Casimir inequalities for a spin-(½, 1, ½, 1, ½) Heisenberg strip with five sites, one hexagon and one pendant spin per cell

Each cell n ∈ ℤ has spins aₙ, bₙ, cₙ, dₙ and fₙ of lengths ½, 1, ½, 1 and ½ (ħ = 1), and

H = Σₙ [aₙ·bₙ + 2 (aₙ·dₙ + dₙ·aₙ₊₁ + bₙ·cₙ) + bₙ·fₙ + fₙ·bₙ₊₁].

Bound the ground-state energy per cell, e, in exact rationals by adding angular momenta.

Bounds and percentage ranges are rounded outwards (lower ends down, upper ends up), but a fraction's decimal after ≈ is rounded to the nearest. The gap and percentages come from the printed bounds.

Averaged over n, let x = ⟨aₙ·bₙ⟩, y = ⟨aₙ·dₙ + dₙ·aₙ₊₁⟩/2, z = ⟨bₙ·cₙ⟩ and u = ⟨bₙ·fₙ + fₙ·bₙ₊₁⟩/2, so that e = x + 4y + 2z + 2u. A block here is two groups of spins, with one coupling inside each and one between them. The pairs in a group of total length A add up to [A(A + 1) − Σs(s + 1)]/2, and groups of lengths A ≥ B have a scalar product in [−B(A + 1), AB]. A block's lowest level, averaged over its images under the lattice's symmetries, is a linear inequality on the means, and a linear program combines these.

Single bonds give x ≥ −1, y ≥ −1, z ≥ −1 and u ≥ −1, so e ≥ −1 − 4 − 2 − 2 = −9.

Blocks of three spins:
- a₁·(b₁ + d₁) ≥ −½×(2 + 1), so x + y ≥ −3/2 (the last optimum had −2).
- a₂·(d₁ + d₂) ≥ −½×(2 + 1), so y ≥ −3/4 (was −1).
- f₁·(b₁ + b₂) ≥ −½×(2 + 1), so u ≥ −3/4 (was −1).
Then e = (x + y) + 3y + 2z + 2u ≥ −3/2 − 9/4 − 2 − 3/2 = −29/4 = −7.25. An optimal point is x = −3/4, y = −3/4, z = −1, u = −3/4.

Blocks of four spins:
- a₂·(d₁ + b₂ + d₂) ≥ −½×(3 + 1), so x + 2y ≥ −2 (was −9/4).
Then e = (x + 2y) + 2y + 2z + 2u ≥ −2 − 3/2 − 2 − 3/2 = −7. An optimal point is x = −1/2, y = −3/4, z = −1, u = −3/4. Such blocks of five or six gain nothing in x, y, z and u alone.

All two-group blocks of up to six among seven consecutive spins (ordered a₁, b₁, c₁, d₁, f₁, a₂, …), with 21 unknowns, stay at −7.

From above, take products of blocks in which two groups at full length are coupled to their least total spin. The projection theorem gives the moments, and a bond between blocks has their product. Periods of 1 and 2 cells were searched.
- Single spins, repeated every cell: point a₁, c₁, f₁ up and b₁, d₁ down. Then x = −1/2, y = −1/2, z = −1/2 and u = −1/2, so e ≤ −9/2 = −4.5.
- Pairs, repeated every cell: couple b₁ with c₁ to total spin ½, pointing down, so that ⟨b₁·c₁⟩ = −1, ⟨bᶻ₁⟩ = −2/3 and ⟨cᶻ₁⟩ = 1/6; point a₁, f₁ up and d₁ down. Then x = −1/3, y = −1/2, z = −1 and u = −1/3, so e ≤ −5.
- Up to five spins, repeated every two cells: couple b₁ with c₁ to total spin ½, pointing down, so that ⟨b₁·c₁⟩ = −1, ⟨bᶻ₁⟩ = −2/3 and ⟨cᶻ₁⟩ = 1/6; couple d₁ + d₂ (spin 2) with a₂ to total spin 3/2, pointing down, so that, for example, ⟨d₁·a₂⟩ = −3/4, ⟨dᶻ₁⟩ = −9/10 and ⟨aᶻ₂⟩ = 3/10; couple f₁ + c₂ + f₂ (spin 3/2) with b₂ to total spin ½, pointing up, so that, for example, ⟨f₁·b₂⟩ = −5/6, ⟨fᶻ₁⟩ = 5/18 and ⟨bᶻ₂⟩ = −1/3; point a₁ up. Then x = (−1/3 − 1/10)/2 = −13/60, y = (−2×3/4 − 2×9/20)/4 = −3/5, z = (−1 − 5/6)/2 = −11/12 and u = (−2×5/6 − 2×5/27)/4 = −55/108, so e ≤ −2953/540 ≈ −5.4685.

Numerically, locally translation-invariant density matrices on 9 spins certify e ≥ −6.559 (1 s for the best cluster tried), and a matrix-product state of bond dimension 32 certifies e ≤ −6.389 (0.8 s). The gap between the rational bounds −7 and −2953/540 is 1.53, about 24% of |e| ≈ 6.389. By the numerical bounds, the rational lower bound's own error is 28 to 40% of that gap.

The matrix-product state has x = −0.375, y = −0.709, z = −0.955 and u = −0.634 (uncertified). Its excess over −7, which includes its own error, is the sum of each inequality's slack times its multiplier:

inequality | slack | multiplier | product
x + 2y ≥ −2 | 0.207 | 1 | 0.207
y ≥ −3/4 | 0.041 | 2 | 0.082
z ≥ −1 | 0.045 | 2 | 0.090
u ≥ −3/4 | 0.116 | 2 | 0.232

These products, from the rounded means, add up to 0.611.

With coupling J on the x and u bonds, e = Jx + 4y + 2z + 2Ju. Other blocks then matter too:
- b₂·(f₁ + a₂ + c₂ + f₂) ≥ −1×(2 + 1), so x + z + 2u ≥ −3.

J | optimal x, y, z, u | e ≥
0 to 4 | −1/2, −3/4, −1, −3/4 | −5 − 2J
4 to 8 | −1, −1/2, −1/2, −3/4 | −3 − (5/2)J